Cutting an 11-site piece of the triangular lattice into fragments: lower bounds in the attractive Hubbard model

The sites, with one orbital each, lie on a triangular grid:

           1   2
 3   4   5   6   7   8
   9          10  11

The 17 nearest-neighbour bonds are 1–2, 3–4–5–6–7–8, 10–11, 1–5, 1–6, 2–6, 2–7, 3–9, 4–9, 6–10, 7–10, 7–11 and 8–11. The Hamiltonian is H = −t Σ hᵢⱼ + Σ εᵢnᵢ + U Σ nᵢ↑nᵢ↓, where hᵢⱼ = Σσ (c†ᵢσ cⱼσ + h.c.) hops along a bond. Here t = 1 and U = −4, so energies are in units of t. The site energy εᵢ is 3 on site 5, and 0 elsewhere.

We bound E₀, the lowest energy of this finite lattice model with 10 electrons, using interacting pieces of at most six sites.

Bounds are rounded outwards (lower ones down, upper ones up). Gaps and percentages come from the printed numbers.

From above, the best determinant found gives −26.042 and a Lanczos vector of spin 0 over 213,444 determinants gives E₀ ≤ −27.340, with a hopping energy of −12.0. For a lower bound, put xᵢ = nᵢ − 1 and qᵢ = xᵢ²/2. Since Σxᵢ = −1, the on-site terms equal −4Σqᵢ + 3x₅ + 5, and any multiple μ(Σxᵢ + 1) can be subtracted. If H is cut into pieces, E₀ is at least the sum of their lowest eigenvalues, each taken over all electron numbers N and spins S (Anderson's bound).

Start with the bonds. Each term is shared equally among those of the 17 pieces that contain it. Here μ = −1.2, which leaves a constant of 6.2. Like pieces share a row.

piece | how many | N, S | energy ≥
−h₁₂ − (4/3)(q₁ + q₂) + 0.4(x₁ + x₂) | 2 | 2, 0 | −2.775
−h₁₅ − (4/3)(q₁ + q₅) + 0.4x₁ + 1.4x₅ | 2 | 2, 0 | −3.153
−h₁₆ − (4/3)q₁ − 0.8q₆ + 0.4x₁ + 0.24x₆ | 6 | 2, 0 | −2.614
−h₃₄ − 2q₃ − (4/3)q₄ + 0.6x₃ + 0.4x₄ | 3 | 2, 0 | −3.021
−h₃₉ − 2(q₃ + q₉) + 0.6(x₃ + x₉) | 1 | 2, 0 | −3.237
−h₅₆ − (4/3)q₅ − 0.8q₆ + 1.4x₅ + 0.24x₆ | 1 | 2, 0 | −3.054
−h₆₇ − 0.8(q₆ + q₇) + 0.24(x₆ + x₇) | 1 | 2, 0 | −2.440
−h₇₈ − 0.8q₇ − 2q₈ + 0.24x₇ + 0.6x₈ | 1 | 2, 0 | −2.878

So E₀ ≥ 6.2 − 2×2.775 − 2×3.153 − 6×2.614 − 3×3.021 − 3.237 − 3.054 − 2.440 − 2.878 = −42.012. The pieces' ground states disagree: ⟨q₆⟩ is 0.299 in {6, 7} but 0.379 in {5, 6} (the symmetry-averaged trial state has 0.376). Moving a little of a term to the piece where it contributes the higher energy raises the sum.

The next table tunes the shares, then adds a free-electron piece that spans the whole graph (its minimum is −Σ|one-electron levels|), and then lets overlapping pieces trade terms Sᵢ·Sⱼ, xᵢxⱼ and longer hops that cancel in the sum. Each entry has its own tuned μ. A piece that lies inside a larger one is dropped.

pieces | how many | sites in each | equal | tuned | free piece | trades | gap/hopping energy | seconds
bonds | 17 | 2 | −41.988 | −41.404 | −32.383 | −32.383 | 42% | 2.0
stars (a site and its neighbours) | 4 | 4–6 | −29.507 | −27.781 | −27.781 | −27.725 | 3.2% | 8.3
connected triples | 27 | 3 | −35.400 | −31.325 | −30.095 | −29.903 | 21% | 8.5
connected sets of four | 41 | 4 | −34.360 | −28.740 | −28.730 | −28.540 | 10% | 43

For the stars, the three steps remove 80%, 0% and 3% of the equal shares' gap.

Here is a whole certificate on the stars, with the shares from the column “tuned” rounded. Here μ = 0.34, which leaves a constant of 4.66. A piece's slack is its mean in the trial state less its bound.

piece | copies | N, S | energy ≥ | slack
−h₁₂ − 0.51h₁₅ − 0.96h₁₆ − 1.03h₂₆ − 0.57h₂₇ − 0.75h₅₆ − 0.54h₆₇ − 0.42h₆,₁₀ − 0.07h₇,₁₀ − 3.67q₁ − 4.09q₂ − 1.21q₅ − 4.16q₆ − 0.19q₇ + 0.12q₁₀ − 0.33x₁ − 0.41x₂ + 0.88x₅ − 0.21x₆ + 0.07x₇ + 0.03x₁₀ | 1 | 6, 0 | −10.081 | 0.222
−0.49h₁₅ − 0.04h₁₆ − 0.48h₄₅ − 0.25h₅₆ − 0.33q₁ − 0.04q₄ − 3.71q₅ + 0.01q₆ − 0.01x₁ + 0.04x₄ + 1.25x₅ − 0.02x₆ | 1 | 6, 0 | −3.612 | 0.078
0.03h₂₆ − 0.43h₂₇ − 0.46h₆₇ − 0.58h₆,₁₀ − (h₇₈ + h₇,₁₁ + h₈,₁₁ + h₁₀,₁₁) − 0.93h₇,₁₀ + 0.09q₂ + 0.15q₆ − 3.81q₇ − 4(q₈ + q₁₁) − 4.12q₁₀ + 0.07x₂ − 0.11x₆ − 0.41x₇ − 0.34(x₈ + x₁₁) − 0.37x₁₀ | 1 | 6, 0 | −10.977 | 0.134
−(h₃₄ + h₃₉ + h₄₉) − 0.52h₄₅ − 4(q₃ + q₉) − 3.96q₄ + 0.92q₅ − 0.34(x₃ + x₉) − 0.38x₄ + 0.53x₅ | 1 | 2, 0 | −7.780 | 0.015

So E₀ ≥ 4.66 − 10.081 − 3.612 − 10.977 − 7.780 = −27.790. The slacks add up to 0.449, which is this certificate's gap up to rounding, and 49% of that lies in the piece on {1, 2, 5, 6, 7, 10}. The best entry in the table of all the cuts gives −27.725 ≤ E₀ ≤ −27.340.